Casimir inequalities for the spin-1 Heisenberg double sawtooth chain

Each cell n ∈ ℤ has spins aₙ, bₙ and cₙ of length 1 (ħ = 1), and

H = Σₙ [aₙ·bₙ + aₙ·cₙ + bₙ·aₙ₊₁ + cₙ·aₙ₊₁ + aₙ·aₙ₊₁].

Bound the ground-state energy per cell, e, in exact rationals by adding angular momenta.

Bounds and percentage ranges are rounded outwards (lower ends down, upper ends up), but a fraction's decimal after ≈ is rounded to the nearest. The gap and percentages come from the printed bounds.

Averaged over n, let x = ⟨aₙ·bₙ + aₙ·cₙ + bₙ·aₙ₊₁ + cₙ·aₙ₊₁⟩/4 and y = ⟨aₙ·aₙ₊₁⟩, so that e = 4x + y. A block here is two groups of spins, with one coupling inside each and one between them. The pairs in a group of total length A add up to [A(A + 1) − Σs(s + 1)]/2, and groups of lengths A ≥ B have a scalar product in [−B(A + 1), AB]. A block's lowest level, averaged over its images under the lattice's symmetries, is a linear inequality on the means, and a linear program combines these.

Single bonds give x ≥ −2 and y ≥ −2, so e ≥ −8 − 2 = −10.

Blocks of three spins:
- With a₁ + a₂ of length 0, 1 or 2, 2 b₁·(a₁ + a₂) + a₁·a₂ is at least 0 − 2 = −2, −4 − 1 = −5 or −6 + 1 = −5, so 4x + y ≥ −5 (the last optimum had −10).
Then e = (4x + y) ≥ −5. An optimal point is x = −1, y = −1.

Blocks of four spins:
- a₂·(b₁ + c₁ + b₂) ≥ −1×(3 + 1), so x ≥ −4/3.
- With a₁ + a₂ of length 0, 1 or 2, 2 (a₁ + a₂)·(b₁ + c₁) + 3 a₁·a₂ is at least 0 − 6 = −6, −6 − 3 = −9 or −12 + 3 = −9, so 8x + 3y ≥ −9 (was −11).
Then e = (4/3)x + (1/3)(8x + 3y) ≥ −16/9 − 3 = −43/9 ≈ −4.7778. An optimal point is x = −4/3, y = 5/9.

Blocks of five spins:
- a₂·(b₁ + c₁ + b₂ + c₂) ≥ −1×(4 + 1), so x ≥ −5/4 (was −4/3).
Then e = (4/3)x + (1/3)(8x + 3y) ≥ −5/3 − 3 = −14/3 ≈ −4.6667. An optimal point is x = −5/4, y = 1/3. Such blocks of six gain nothing in x and y alone.

Bring in the uncoupled p = ⟨bₙ·cₙ⟩, q = ⟨bₙ·cₙ₊₁ + cₙ·bₙ₊₁⟩/2, r = ⟨bₙ·bₙ₊₁ + cₙ·cₙ₊₁⟩/2 and t = ⟨aₙ·bₙ₊₁ + aₙ·cₙ₊₁ + bₙ·aₙ₊₂ + cₙ·aₙ₊₂⟩/4, which must cancel in the end:
- With a₁ + b₁ + c₁ + b₂ + c₂ of length 0, 1, 2, 3, 4 or 5, 4 a₂·(a₁ + b₁ + c₁ + b₂ + c₂) + a₁·b₁ + a₁·c₁ + a₁·b₂ + a₁·c₂ + b₁·c₁ + b₁·b₂ + b₁·c₂ + c₁·b₂ + c₁·c₂ + b₂·c₂ is at least −5, −12, −14, −15, −15 or −14, so 9x + 2y + p + q + r + t ≥ −15/2.
- With a₁ + b₁ + c₁ of length 0, 1, 2 or 3, −2 b₂·(a₁ + b₁ + c₁) + a₁·b₁ + a₁·c₁ + b₁·c₁ is at least 0 − 3 = −3, −2 − 2 = −4, −4 + 0 = −4 or −6 + 3 = −3, so 2x + p − 2q − 2r − 2t ≥ −4.
- b₁·c₁ ≤ 1×1, so p ≤ 1.
Then e = (1/7)(8x + 3y) + (2/7)(9x + 2y + p + q + r + t) + (1/7)(2x + p − 2q − 2r − 2t) − (3/7)p ≥ −9/7 − 15/7 − 4/7 − 3/7 = −31/7 ≈ −4.4286. An optimal point is x = −15/14, y = −1/7, p = 1, q = 1/2, r = 1/2, t = 3/7.

All two-group blocks of up to six among seven consecutive spins (ordered a₁, b₁, c₁, a₂, …), with 9 unknowns, give e ≥ −141/32 ≈ −4.4063 from 5 inequalities, a separate certificate that is not printed. The uncoupled p, q, r and t were picked with hindsight, by trying subsets of the means in this program's certificate.

From above, take products of blocks in which two groups at full length are coupled to their least total spin. The projection theorem gives the moments, and a bond between blocks has their product. Periods of 1, 2 and 3 cells were searched.
- Single spins, repeated every cell: point a₁ up and b₁, c₁ down. Then x = −1 and y = 1, so e ≤ −3.
- Pairs: nothing lower was found.
- Up to five spins, repeated every three cells: couple b₁ + c₁ + b₂ (spin 3) with a₂ to total spin 2, pointing down, so that, for example, ⟨b₁·a₂⟩ = −4/3, ⟨bᶻ₁⟩ = −8/9 and ⟨aᶻ₂⟩ = 2/3; likewise c₂ + b₃ + c₃ with a₃, pointing down; point a₁ up. Then x = (−4×8/9 − 6×4/3 − 2×16/27)/12 = −86/81 and y = (2×2/3 + 4/9)/3 = 16/27, so e ≤ −296/81 ≈ −3.6543.

Numerically, locally translation-invariant density matrices on 7 spins certify e ≥ −4.1450 (0.9 s for the best cluster tried), and a matrix-product state of bond dimension 32 certifies e ≤ −4.1362 (1 s). The gap between the rational bounds −141/32 (from all two-group blocks) and −296/81 is 0.752, about 18% of |e| ≈ 4.1362. By the numerical bounds, the rational lower bound's own error is 34 to 36% of that gap.

The matrix-product state has x = −1.1908, y = 0.6270, p = 1.0000, q = 0.8096, r = 0.8096 and t = −0.5155 (uncertified). Its excess over −31/7 is the sum of each inequality's slack times its multiplier:

inequality | slack | multiplier | product
8x + 3y ≥ −9 | 1.3546 | 1/7 | 0.1935
9x + 2y + p + q + r + t ≥ −15/2 | 0.1405 | 2/7 | 0.0401
2x + p − 2q − 2r − 2t ≥ −4 | 0.4110 | 1/7 | 0.0587
p ≤ 1 | 0.0000 | 3/7 | 0.0000

These products, from the rounded means, add up to 0.2923.

With coupling J on the y bonds, e = 4x + Jy. Keep to coupled pairs. Other blocks then matter too:
- With a₁ + a₂ of length 0, 1 or 2, (a₁ + a₂)·(b₁ + c₁) + 3 a₁·a₂ is at least 0 − 6 = −6, −3 − 3 = −6 or −6 + 3 = −3, so 4x + 3y ≥ −6.
- a₂·(a₁ + a₃) ≥ −1×(2 + 1), so y ≥ −3/2.

J | optimal x, y | e ≥
0 to 3/2 | −5/4, 1/3 | −5 + (1/3)J
3/2 to 3 | −3/4, −1 | −3 − J
3 to 4 | −3/8, −3/2 | −3/2 − (3/2)J